An electron in a layer with a Coulomb-like wall potential, a magnetic field and a Robin wall: Temple and Lehmann bounds

In effective atomic units, H = −½ d²/dz² − 1/z + 2(z − 0.25)² acts in the 1D continuum region 0 < z < 1, with ψ = 0 at z = 0 and ∂ψ/∂z = −2ψ at z = 1. A magnetic field B = 2 lies in the plane of the walls, and the momentum along them centres its parabola at z = 0.25. Enclose E, the lowest level.

Bounds, including intermediate ones, are rounded outwards (lower ones down, upper ones up). Gaps and percentages come from the printed numbers.

If E < ρ ≤ E₂, the second level, then (H − E)(H − ρ) ≥ 0. That gives Temple's E ≥ ⟨H⟩ − variance/(ρ − ⟨H⟩) whenever ⟨H⟩ < ρ. A polynomial with one node whose local energy Hψ/ψ is proved to exceed 10.49 shows that E₂ does too. Rounding down, take ρ = 10.4.

Put z = x and write ψ = f(x). On 0 < x < 1,
  Hf = [−4x f″ − (8 − x + 8x² − 16x³)f]/(8x).
The measure is dx, and f needs f(0) = 0 and f′(1) = −2f(1). The first three basis functions are
  f₁ = 4x − 3x²,  Hf₁ = −1 + (7/2)x − (35/8)x² + 11x³ − 6x⁴
  f₂ = 5x² − 4x³,  Hf₂ = −5 + 7x + (37/8)x² − (11/2)x³ + 14x⁴ − 8x⁵
  f₃ = 6x³ − 5x⁴,  Hf₃ = −18x + 24x² + (23/4)x³ − (53/8)x⁴ + 17x⁵ − 10x⁶
i, j | ⟨fᵢ, fⱼ⟩ | ⟨fᵢ, Hfⱼ⟩ | ⟨Hfᵢ, Hfⱼ⟩
1, 1 | 17/15 | 977/840 | 14891/6720
1, 2 | 4/5 | 439/420 | 11231/2520
2, 2 | 13/21 | 3713/2520 | 2782709/221760
1, 3 | 64/105 | 773/840 | 538789/110880
2, 3 | 1/2 | 7561/5040 | 5746813/443520
3, 3 | 53/126 | 93281/55440 | 34230193/1921920

Alone, f₁ has ⟨H⟩ = 977/952 ≈ 1.02626 and variance 0.9020. Subtracting 0.9020/9.374 ≈ 0.09622 gives E ≥ 0.9300.
The 2×2 secular equation 130368ε² − 1518800ε + 1314949 = 0 has roots 0.94194 and 10.709 (rounded up), so E ≤ 0.94194. Lehmann's vector, which maximizes the Temple bound, is near
  f = 4f₁ − f₂ = 16x − 17x² + 4x³,
  Hf = 1 + 7x − (177/8)x² + (99/2)x³ − 38x⁴ + 8x⁵,
with ⟨H⟩ = 29537/31128 ≈ 0.94889 and variance 0.09934. Subtracting 0.09934/9.451 ≈ 0.01051 gives E ≥ 0.9383.
The 3×3 secular equation ε³ − 43.8202ε² + 384.189ε − 323.492 ≈ 0 has roots 0.94080, 10.679 and 32.202 (rounded up), so E ≤ 0.94080. Lehmann's vector is near
  f = 25f₁ − 5f₂ − 2f₃ = 100x − 100x² + 8x³ + 10x⁴,
  Hf = (177/2)x − (361/2)x² + 291x³ − (827/4)x⁴ + 6x⁵ + 20x⁶,
with ⟨H⟩ ≈ 0.942325 and variance 0.01593. Subtracting 0.01593/9.458 ≈ 0.001684 gives E ≥ 0.94064.

More polynomials close the gap, which is given relative to Δ = E₂ − E ≈ 9.55:
functions | Ritz upper | Temple with Ritz's vector | Lehmann lower | gap/Δ | seconds
1 | 1.027 | 0.930 | 0.930 | 0.010 | 0.002
2 | 0.9420 | 0.9351 | 0.9386 | 3.6e-4 | 0.003
3 | 0.94080 | 0.94022 | 0.94066 | 1.5e-5 | 0.005
4 | 0.940733 | 0.940627 | 0.940676 | 6.0e-6 | 0.004
6 | 0.9407281572 | 0.9407281399 | 0.9407281494 | 8.2e-10 | 0.007

At ρ = 10.4, raising the lower bound from 0.94066 to 0.9407281494 closes 49% of the 3-function gap.

Local-energy bounds on the same level with ∂ψ/∂z = −σψ at z = 1:
σ | lower | upper
0 | −0.0725 | −0.0724
1 | 0.5396 | 0.5397
10 | 1.9571 | 1.9572
∞ (ψ = 0) | 2.5347 | 2.5348
The level crosses zero between σ = 0 and 1.